Kerr modes with hopping on a graph of five sites and six bonds

The a are boson annihilation operators, with no limit on the numbers n = a†a. Enclose the lowest eigenvalue E₀ of
  (a) H = 4a₁†a₁ + 4a₂†a₂ + a₃†a₃ + 4a₄†a₄ + a₅†a₅ + 2a₁†²a₁² + a₂†²a₂² + 2a₃†²a₃² + 2a₄†²a₄² + 2a₅†²a₅² − (2a₂†a₁ + 2a₃†a₁ + 6a₁² + 3a₃†a₂ + 2a₄†a₂ + 4a₂² + 2a₄†a₃ + 6a₅†a₃ + 3a₃² + 6a₄² + 3a₅² + h.c.)
  (b) H = −2a₁†a₁ − 4a₂†a₂ − 4a₃†a₃ − 2a₄†a₄ − 4a₅†a₅ + a₁†²a₁² + a₂†²a₂² + a₃†²a₃² + a₄†²a₄² + a₅†²a₅² − (a₂†a₁ + 3a₃†a₁ + 3a₃†a₂ + a₄†a₂ + 3a₂² + 3a₄†a₃ + 3a₅†a₃ + 3a₃² + 3a₅² + h.c.)
  (c) H = 6a₁†a₁ + 6a₂†a₂ − 4a₃†a₃ + 6a₄†a₄ + 6a₅†a₅ + a₁†²a₁² + a₂†²a₂² + 2a₃†²a₃² + a₄†²a₄² + 3a₅†²a₅² − (2a₂†a₁ + 2a₃†a₁ + 4a₁² + a₃†a₂ + 2a₄†a₂ + 4a₂² + 2a₄†a₃ + 2a₅†a₃ + 6a₃² + 4a₄² + 4a₅² + h.c.)

Bounds are rounded outwards (lower ones down, upper ones up). Percentages come from the rounded numbers as printed.

(a) With |A|² = A†A, put each term that changes the n's into a square:
  (1/3)|3a₁ − 2a₂|² = 3a₁†a₁ + (4/3)a₂†a₂ − (2a₂†a₁ + h.c.)
  2|a₁ − a₃|² = 2a₁†a₁ + 2a₃†a₃ − (2a₃†a₁ + h.c.)
  3|a₂ − a₃|² = 3a₂†a₂ + 3a₃†a₃ − (3a₃†a₂ + h.c.)
  (1/3)|2a₂ − 3a₄|² = (4/3)a₂†a₂ + 3a₄†a₄ − (2a₄†a₂ + h.c.)
  2|a₃ − a₄|² = 2a₃†a₃ + 2a₄†a₄ − (2a₄†a₃ + h.c.)
  (3/10)|4a₃ − 5a₅|² = (24/5)a₃†a₃ + (15/2)a₅†a₅ − (6a₅†a₃ + h.c.)
  (1/5)|−10 + 3a₁²|² = 20 + (9/5)a₁†²a₁² − (6a₁² + h.c.)
  (4/5)|−5 + a₂²|² = 20 + (4/5)a₂†²a₂² − (4a₂² + h.c.)
  (3/4)|−4 + a₃²|² = 12 + (3/4)a₃†²a₃² − (3a₃² + h.c.)
  (1/5)|−10 + 3a₄²|² = 20 + (9/5)a₄†²a₄² − (6a₄² + h.c.)
  |−3 + a₅²|² = 9 + a₅†²a₅² − (3a₅² + h.c.)
Since a†²a² = n(n − 1), what is left is −81 and a function of each whole number n:
  (1/5)n₁(n₁ − 1) − n₁ ≥ −9/5, at n₁ = 3
  (1/5)n₂(n₂ − 1) − (5/3)n₂ ≥ −13/3, at n₂ = 5
  (5/4)n₃(n₃ − 1) − (54/5)n₃ ≥ −29, at n₃ = 5
  (1/5)n₄(n₄ − 1) − n₄ ≥ −9/5, at n₄ = 3
  n₅(n₅ − 1) − (13/2)n₅ ≥ −14, at n₅ = 4
The squares are nonnegative, so adding all this gives E₀ ≥ −1979/15 ≥ −131.9334.

For an upper bound, take coherent states with α = (1.8, 2.2, 2, 1.8, 1.8), which replace each a and a† by its α. Then ⟨H⟩ = 4·3.24 + 4·4.84 + 4 + 4·3.24 + 3.24 + 2·10.4976 + 23.4256 + 2·16 + 2·10.4976 + 2·10.4976 − 4·3.96 − 4·3.6 − 12·3.24 − 6·4.4 − 4·3.96 − 8·4.84 − 4·3.6 − 12·3.6 − 6·4 − 12·3.24 − 6·3.24 = −119.0688.

Hence −131.9334 ≤ E₀ ≤ −119.0688, a gap of 11% of the trial energy's depth below the vacuum (at 0).

(b) Take
  (1/6)|3a₁ − 2a₂|² = (3/2)a₁†a₁ + (2/3)a₂†a₂ − (a₂†a₁ + h.c.)
  (1/2)|3a₁ − 2a₃|² = (9/2)a₁†a₁ + 2a₃†a₃ − (3a₃†a₁ + h.c.)
  3|a₂ − a₃|² = 3a₂†a₂ + 3a₃†a₃ − (3a₃†a₂ + h.c.)
  (1/6)|2a₂ − 3a₄|² = (2/3)a₂†a₂ + (3/2)a₄†a₄ − (a₄†a₂ + h.c.)
  (1/2)|2a₃ − 3a₄|² = 2a₃†a₃ + (9/2)a₄†a₄ − (3a₄†a₃ + h.c.)
  (1/4)|3a₃ − 4a₅|² = (9/4)a₃†a₃ + 4a₅†a₅ − (3a₅†a₃ + h.c.)
  (3/7)|−7 + a₂²|² = 21 + (3/7)a₂†²a₂² − (3a₂² + h.c.)
  (1/3)|−9 + a₃²|² = 27 + (1/3)a₃†²a₃² − (3a₃² + h.c.)
  (3/7)|−7 + a₅²|² = 21 + (3/7)a₅†²a₅² − (3a₅² + h.c.)
What is left is −69 and
  n₁(n₁ − 1) − 8n₁ ≥ −20, at n₁ = 4
  (4/7)n₂(n₂ − 1) − (25/3)n₂ ≥ −104/3, at n₂ = 8
  (2/3)n₃(n₃ − 1) − (53/4)n₃ ≥ −145/2, at n₃ = 10
  n₄(n₄ − 1) − 8n₄ ≥ −20, at n₄ = 4
  (4/7)n₅(n₅ − 1) − 8n₅ ≥ −32, at n₅ = 7
So E₀ ≥ −1489/6 ≥ −248.1667.

For an upper bound, take coherent states with α = (2, 2.5, 3, 2, 2.5). Then ⟨H⟩ = −2·4 − 4·6.25 − 4·9 − 2·4 − 4·6.25 + 16 + 39.0625 + 81 + 16 + 39.0625 − 2·5 − 6·6 − 6·7.5 − 2·5 − 6·6.25 − 6·6 − 6·7.5 − 6·9 − 6·6.25 = −221.875.

Hence −248.1667 ≤ E₀ ≤ −221.875, a gap of 12% of the trial energy's depth below the vacuum (at 0).

(c) Take
  2|a₁ − a₂|² = 2a₁†a₁ + 2a₂†a₂ − (2a₂†a₁ + h.c.)
  |2a₁ − a₃|² = 4a₁†a₁ + a₃†a₃ − (2a₃†a₁ + h.c.)
  (1/2)|2a₂ − a₃|² = 2a₂†a₂ + (1/2)a₃†a₃ − (a₃†a₂ + h.c.)
  2|a₂ − a₄|² = 2a₂†a₂ + 2a₄†a₄ − (2a₄†a₂ + h.c.)
  |a₃ − 2a₄|² = a₃†a₃ + 4a₄†a₄ − (2a₄†a₃ + h.c.)
  (2/3)|a₃ − 3a₅|² = (2/3)a₃†a₃ + 6a₅†a₅ − (2a₅†a₃ + h.c.)
  |−4 + a₁²|² = 16 + a₁†²a₁² − (4a₁² + h.c.)
  |−4 + a₂²|² = 16 + a₂†²a₂² − (4a₂² + h.c.)
  (6/5)|−5 + a₃²|² = 30 + (6/5)a₃†²a₃² − (6a₃² + h.c.)
  |−4 + a₄²|² = 16 + a₄†²a₄² − (4a₄² + h.c.)
  (1/3)|−4 + 3a₅²|² = 16/3 + 3a₅†²a₅² − (4a₅² + h.c.)
What is left is −250/3 and
  nothing on site 1
  nothing on site 2
  (4/5)n₃(n₃ − 1) − (43/6)n₃ ≥ −119/6, at n₃ = 5
  nothing on site 4
  nothing on site 5
So E₀ ≥ −619/6 ≥ −103.1667.

For an upper bound, take coherent states with α = (1.8, 1.8, 2.2, 1.8, 1). Then ⟨H⟩ = 6·3.24 + 6·3.24 − 4·4.84 + 6·3.24 + 6 + 10.4976 + 10.4976 + 2·23.4256 + 10.4976 + 3 − 4·3.24 − 4·3.96 − 8·3.24 − 2·3.96 − 4·3.24 − 8·3.24 − 4·3.96 − 4·2.2 − 12·4.84 − 8·3.24 − 8 = −91.856.

Hence −103.1667 ≤ E₀ ≤ −91.856, a gap of 12% of the trial energy's depth below the vacuum (at 0).